Testing the harmonic approximation for an oscillator with a non-polynomial term on the half-line

(a) A particle on the half-line x > 0, with ψ(0) = 0, has H = −d²/dx² + V with V = x²/4 − 6/(1 + x²)² (ħ²/2m = 1). E₀ is its lowest energy. Let C be the estimate of E₀ from the harmonic approximation at the minimum of V. Prove or refute the claim E₀ ≥ C.
(b) As in (a), with V = x² − 6/(1 + x²)².
(c) As in (a), with V = 2x² − 6/(1 + x²)².

Bounds are rounded outwards (lower ones down, upper ones up), and in the proof C is rounded towards E₀. Gaps and percentages come from the rounded numbers as printed.

(a) Writing ψ = xf(x) makes f a radial function in 3 dimensions, with ∇²f = f″ + 2f′/x and weight x². Put y = 1/(1 + x²) ∈ (0, 1], so that y′ = −2xy², x² = 1/y − 1 and V = 1/(4y) − 1/4 − 6y².

V is least at x = 0, where V ≈ −6 + (49/4)x², a 3-dimensional oscillator. So C = −6 + 3(7/2) = 9/2 = 4.5.

The state f = y^a has ⟨yⁿ⁺¹⟩/⟨yⁿ⟩ = (4a + 2n − 3)/(2(2a + n)), and kinetic energy 3a(4a − 3)/(2(2a + 1)). So ⟨H⟩ = 3a(4a − 3)/(2(2a + 1)) + (2a − 1)/(2(4a − 5)) − 1/4 − 3(4a − 1)(4a − 3)/(4a(2a + 1)), which has a minimum near a = 1.68, and a = 2 gives E₀ ≤ 3 + 1/2 − 1/4 − 21/8 = 5/8 = 0.625. That is less than C, so the claim is false.

A valid lower bound. For real W(x), integrating ‖f′ + Wf‖² by parts gives H = A†A + U, with A = d/dx + W and U = V + div W − W², where div W = W′ + 2W/x. As A†A ≥ 0, E₀ ≥ inf U, and a number lies under U if the difference can be written with no negative term. With W = x(a + by), U = (1/4 − a²)/y + a² − 2ab + 3a − 1/4 + (2ab − b² + b)y + (b² + 2b − 6)y², and inf U is largest near a = 0.459 and b = 1.59. For W = x(23/50 + 159y/100),
  div W = 69/50 + 159y/100 + 159y²/50 and W² = 529/(2500y) + 782/625 + 10653y/10000 − 25281y²/10000
  U = 24/(625y) − 303/2500 + 5247y/10000 − 2919y²/10000
  y(U − 17/125) = 24/625 − 643y/2500 + 5247y²/10000 − 2919y³/10000 = (y − 1/3)²(6599/22400 − 2919y/10000) + (19881/560000)(y − 169/423)² ≥ 0
so E₀ ≥ 17/125 = 0.136.

So 0.136 ≤ E₀ ≤ 0.625, a gap of 8.0% of the zero-point energy (6.15). Numerically (uncertified) E₀ ≈ 0.1525. On the same scale the lower bound misses it by 0.27%, and the upper by 7.7%. C = 4.5 lies above the numerical E₀ by 71% of that scale.

(b) Put y = 1/(1 + x²) ∈ (0, 1], so that y′ = −2xy², x² = 1/y − 1 and V = 1/y − 1 − 6y².

V is least at x = 0, where V ≈ −6 + 13x², a 3-dimensional oscillator. So C = −6 + 3√13 > 4.816.

The state f = y^a has ⟨yⁿ⁺¹⟩/⟨yⁿ⟩ = (4a + 2n − 3)/(2(2a + n)), and kinetic energy 3a(4a − 3)/(2(2a + 1)). So ⟨H⟩ = 3a(4a − 3)/(2(2a + 1)) + 2(2a − 1)/(4a − 5) − 1 − 3(4a − 1)(4a − 3)/(4a(2a + 1)), which has a minimum near a = 1.97, and a = 2 gives E₀ ≤ 3 + 2 − 1 − 21/8 = 11/8 = 1.375. That is less than C, so the claim is false.

A valid lower bound. With W = x(a + by), U = (1 − a²)/y + a² − 2ab + 3a − 1 + (2ab − b² + b)y + (b² + 2b − 6)y², and inf U is largest near a = 0.894 and b = 1.44. For W = x(9/10 + 36y/25),
  div W = 27/10 + 36y/25 + 72y²/25 and W² = 81/(100y) + 891/500 − 324y/625 − 1296y²/625
  U = 19/(100y) − 41/500 + 1224y/625 − 654y²/625
  y(U − 201/200) = 19/100 − 1087y/1000 + 1224y²/625 − 654y³/625 = (y − 5/12)²(679/625 − 654y/625) + 1/720 ≥ 0
so E₀ ≥ 201/200 = 1.005.

So 1.005 ≤ E₀ ≤ 1.375, a gap of 5.3% of the zero-point energy (7.04). Numerically (uncertified) E₀ ≈ 1.0409. On the same scale the lower bound misses it by 0.51%, and the upper by 4.7%. C ≈ 4.8167 lies above the numerical E₀ by 54% of that scale.

(c) Put y = 1/(1 + x²) ∈ (0, 1], so that y′ = −2xy², x² = 1/y − 1 and V = 2/y − 2 − 6y².

V is least at x = 0, where V ≈ −6 + 14x², a 3-dimensional oscillator. So C = −6 + 3√14 > 5.22.

The state f = y^a has ⟨yⁿ⁺¹⟩/⟨yⁿ⟩ = (4a + 2n − 3)/(2(2a + n)), and kinetic energy 3a(4a − 3)/(2(2a + 1)). So ⟨H⟩ = 3a(4a − 3)/(2(2a + 1)) + 4(2a − 1)/(4a − 5) − 2 − 3(4a − 1)(4a − 3)/(4a(2a + 1)), which has a minimum near a = 2.20, and a = 2 gives E₀ ≤ 3 + 4 − 2 − 21/8 = 19/8 < 2.38. That is less than C, so the claim is false.

A valid lower bound. With W = x(a + by), U = (2 − a²)/y + a² − 2ab + 3a − 2 + (2ab − b² + b)y + (b² + 2b − 6)y², and inf U is largest near a = 1.28 and b = 1.35. For W = x(51/40 + 27y/20),
  div W = 153/40 + 27y/20 + 27y²/10 and W² = 2601/(1600y) + 2907/1600 − 81y/50 − 729y²/400
  U = 599/(1600y) + 13/1600 + 297y/100 − 591y²/400
  y(U − 187/100) = 599/1600 − 2979y/1600 + 297y²/100 − 591y³/400 = (y − 1/2)²(597/400 − 591y/400) + 1/800 ≥ 0
so E₀ ≥ 187/100 = 1.87.

So 1.87 ≤ E₀ ≤ 2.38, a gap of 6.4% of the zero-point energy (7.91). Numerically (uncertified) E₀ ≈ 1.905. On the same scale the lower bound misses it by 0.44%, and the upper by 6.0%. C ≈ 5.225 lies above the numerical E₀ by 42% of that scale.